Temple–Kato bounds from the top down for a linear rotor in an axial field

(a) A linear rotor has H = L² + V with V = 2 cos²θ − cos⁴θ, in units of its rotational constant. E₀ < E₁ < … are its levels among functions of θ alone. Starting from a crude lower bound on E₂, enclose E₁ and then E₀.
(b) As in (a), with V = 2 cos²θ − 2 cos⁴θ.
(c) As in (a), with V = 2 cos²θ − 4 cos⁴θ.

Bounds are rounded outwards (lower ones down, upper ones up), and energy variances are rounded up. Gaps and percentages come from the rounded numbers as printed.

(a) Here ∇²ψ = ψ″ + ψ′ cot θ, with weight sin θ. With c = cos θ ∈ [−1, 1], V = 2c² − c⁴.

Without V, level n is n(n + 1). Since
  V = 2c² − c⁴ = c²(2 − c²) ≥ 0
min–max gives E₂ ≥ 6.

Write η for a state's mean energy and σ² for its variance. For χ = c − c³/10, (H − 3)χ = c⁷/10 − 6c⁵/5 + 11c³/10 − 2c/5. Averaging over the normalized measure, ⟨cⁿ⁺²⟩/⟨cⁿ⟩ = (n + 1)/(n + 3) and odd moments vanish, so ⟨c²⟩ = 1/3, ⟨c⁴⟩ = 1/5, ⟨c⁶⟩ = 1/7, ⟨c⁸⟩ = 1/9, ⟨c¹⁰⟩ = 1/11, ⟨c¹²⟩ = 1/13 and ⟨c¹⁴⟩ = 1/15. Then
  ‖χ‖² = ⟨c⁶/100 − c⁴/5 + c²⟩ = 1/700 − 1/25 + 1/3 = 619/2100
  (χ, (H − 3)χ) = ⟨−c¹⁰/100 + 11c⁸/50 − 131c⁶/100 + 57c⁴/50 − 2c²/5⟩ = −1/1100 + 11/450 − 131/700 + 57/250 − 2/15 = −5972/86625
  ‖(H − 3)χ‖² = ⟨c¹⁴/100 − 6c¹²/25 + 83c¹⁰/50 − 68c⁸/25 + 217c⁶/100 − 22c⁴/25 + 4c²/25⟩ = 1/1500 − 6/325 + 83/550 − 68/225 + 31/100 − 22/125 + 4/75 = 2932/160875
so η₁ = 3 + (−5972/86625)/(619/2100) = 282517/102135 and σ₁² = (2932/160875)/(619/2100) − (23888/102135)² < 0.00713. As (H − E₁)(H − 6) ≥ 0, E₁ ≥ 282517/102135 − 0.00713/(6 − 282517/102135) > 2.76390.

Now E₁ ≥ 11/4 serves in Temple's inequality for the lowest level. For ψ = 1 − c²/5, Hψ = c⁶/5 − 7c⁴/5 + 4c²/5 + 2/5. With the same moments,
  ‖ψ‖² = ⟨c⁴/25 − 2c²/5 + 1⟩ = 1/125 − 2/15 + 1 = 328/375
  (ψ, Hψ) = ⟨−c⁸/25 + 12c⁶/25 − 39c⁴/25 + 18c²/25 + 2/5⟩ = −1/225 + 12/175 − 39/125 + 6/25 + 2/5 = 3088/7875
  ‖Hψ‖² = ⟨c¹²/25 − 14c¹⁰/25 + 57c⁸/25 − 52c⁶/25 − 12c⁴/25 + 16c²/25 + 4/25⟩ = 1/325 − 14/275 + 19/75 − 52/175 − 12/125 + 16/75 + 4/25 = 69704/375375
so η = (3088/7875)/(328/375) = 386/861 and σ² = (69704/375375)/(328/375) − (386/861)² < 0.0114. Thus E₀ ≥ 386/861 − 0.0114/(11/4 − 386/861) > 0.44336.

Since E₀ ≤ 386/861, also (H − 386/861)(H − E₁) ≥ 0, and χ gives Kato's E₁ ≤ 282517/102135 + 0.00713/(282517/102135 − 386/861) < 2.76919.

So 0.44336 ≤ E₀ ≤ 0.44832, a gap of 1.1% of the zero-point energy. Numerically (uncertified) E₀ ≈ 0.447454. On the same scale the lower bound misses it by 0.91%, and the upper by 0.19%. The interval 2.76390 ≤ E₁ ≤ 2.76919, around the numerical 2.765748, is 0.23% of the numerical spacing.

(b) With c = cos θ ∈ [−1, 1], V = 2c² − 2c⁴.

Without V, level n is n(n + 1). Since
  V = 2c² − 2c⁴ = 2c²(1 − c²) ≥ 0
min–max gives E₂ ≥ 6.

For χ = c, (H − 2)χ = 2c³ − 2c⁵. Averaging over the normalized measure, ⟨cⁿ⁺²⟩/⟨cⁿ⟩ = (n + 1)/(n + 3) and odd moments vanish, so ⟨c²⟩ = 1/3, ⟨c⁴⟩ = 1/5, ⟨c⁶⟩ = 1/7, ⟨c⁸⟩ = 1/9 and ⟨c¹⁰⟩ = 1/11. Then
  ‖χ‖² = ⟨c²⟩ = 1/3
  (χ, (H − 2)χ) = ⟨−2c⁶ + 2c⁴⟩ = −2/7 + 2/5 = 4/35
  ‖(H − 2)χ‖² = ⟨4c¹⁰ − 8c⁸ + 4c⁶⟩ = 4/11 − 8/9 + 4/7 = 32/693
so η₁ = 2 + (4/35)/(1/3) = 82/35 and σ₁² = (32/693)/(1/3) − (12/35)² = 848/40425. As (H − E₁)(H − 6) ≥ 0, E₁ ≥ 82/35 − (848/40425)/(6 − 82/35) = 617/264 > 2.3371.

Now E₁ ≥ 7/3 serves in Temple's inequality for the lowest level. For ψ = 1, Hψ = 2c² − 2c⁴. With the same moments,
  (ψ, Hψ) = ⟨−2c⁴ + 2c²⟩ = −2/5 + 2/3 = 4/15
  ‖Hψ‖² = ⟨4c⁸ − 8c⁶ + 4c⁴⟩ = 4/9 − 8/7 + 4/5 = 32/315
so η = 4/15 and σ² = 32/315 − (4/15)² = 16/525. Thus E₀ ≥ 4/15 − (16/525)/(7/3 − 4/15) = 164/651 > 0.2519.

Since E₀ ≤ 4/15, also (H − 4/15)(H − E₁) ≥ 0, and χ gives Kato's E₁ ≤ 82/35 + (848/40425)/(82/35 − 4/15) = 14106/5995 < 2.3530.

So 0.2519 ≤ E₀ ≤ 0.2667, a gap of 5.6% of the zero-point energy. Numerically (uncertified) E₀ ≈ 0.26428. On the same scale the lower bound misses it by 4.7%, and the upper by 0.92%. The interval 2.3371 ≤ E₁ ≤ 2.3530, around the numerical 2.34188, is 0.77% of the numerical spacing.

(c) With c = cos θ ∈ [−1, 1], V = 2c² − 4c⁴.

Without V, level n is n(n + 1). Since
  V + 2 = −4c⁴ + 2c² + 2 = (1 − c²)(4c² + 2) ≥ 0
min–max gives E₂ ≥ 6 − 2 = 4.

For χ = c + c³/4, (H − 1)χ = −c⁷ − 7c⁵/2 + 19c³/4 − c/2. Averaging over the normalized measure, ⟨cⁿ⁺²⟩/⟨cⁿ⟩ = (n + 1)/(n + 3) and odd moments vanish, so ⟨c²⟩ = 1/3, ⟨c⁴⟩ = 1/5, ⟨c⁶⟩ = 1/7, ⟨c⁸⟩ = 1/9, ⟨c¹⁰⟩ = 1/11, ⟨c¹²⟩ = 1/13 and ⟨c¹⁴⟩ = 1/15. Then
  ‖χ‖² = ⟨c⁶/16 + c⁴/2 + c²⟩ = 1/112 + 1/10 + 1/3 = 743/1680
  (χ, (H − 1)χ) = ⟨−c¹⁰/4 − 15c⁸/8 − 37c⁶/16 + 37c⁴/8 − c²/2⟩ = −1/44 − 5/24 − 37/112 + 37/40 − 1/6 = 1213/6160
  ‖(H − 1)χ‖² = ⟨c¹⁴ + 7c¹² + 11c¹⁰/4 − 129c⁸/4 + 417c⁶/16 − 19c⁴/4 + c²/4⟩ = 1/15 + 7/13 + 1/4 − 43/12 + 417/112 − 19/20 + 1/12 = 2803/21840
so η₁ = 1 + (1213/6160)/(743/1680) = 11812/8173 and σ₁² = (2803/21840)/(743/1680) − (3639/8173)² < 0.092. As (H − E₁)(H − 4) ≥ 0, E₁ ≥ 11812/8173 − 0.092/(4 − 11812/8173) > 1.409.

Now E₁ ≥ 7/5 serves in Temple's inequality for the lowest level. For ψ = 1 + c²/3, Hψ = −4c⁶/3 − 10c⁴/3 + 4c² − 2/3. With the same moments,
  ‖ψ‖² = ⟨c⁴/9 + 2c²/3 + 1⟩ = 1/45 + 2/9 + 1 = 56/45
  (ψ, Hψ) = ⟨−4c⁸/9 − 22c⁶/9 − 2c⁴ + 34c²/9 − 2/3⟩ = −4/81 − 22/63 − 2/5 + 34/27 − 2/3 = −584/2835
  ‖Hψ‖² = ⟨16c¹²/9 + 80c¹⁰/9 + 4c⁸/9 − 224c⁶/9 + 184c⁴/9 − 16c²/3 + 4/9⟩ = 16/117 + 80/99 + 4/81 − 32/9 + 184/45 − 16/9 + 4/9 = 11248/57915
so η = (−584/2835)/(56/45) = −73/441 and σ² = (11248/57915)/(56/45) − (73/441)² < 0.129. Thus E₀ ≥ −73/441 − 0.129/(7/5 + 73/441) > −0.248.

Since E₀ ≤ −73/441, also (H + 73/441)(H − E₁) ≥ 0, and χ gives Kato's E₁ ≤ 11812/8173 + 0.092/(11812/8173 + 73/441) < 1.503.

So −0.248 ≤ E₀ ≤ −0.165, a gap of 4.5% of the zero-point energy (1.83). Numerically (uncertified) E₀ ≈ −0.1724. On the same scale the lower bound misses it by 4.1%, and the upper by 0.40%. The interval 1.409 ≤ E₁ ≤ 1.503, around the numerical 1.4416, is 5.8% of the numerical spacing.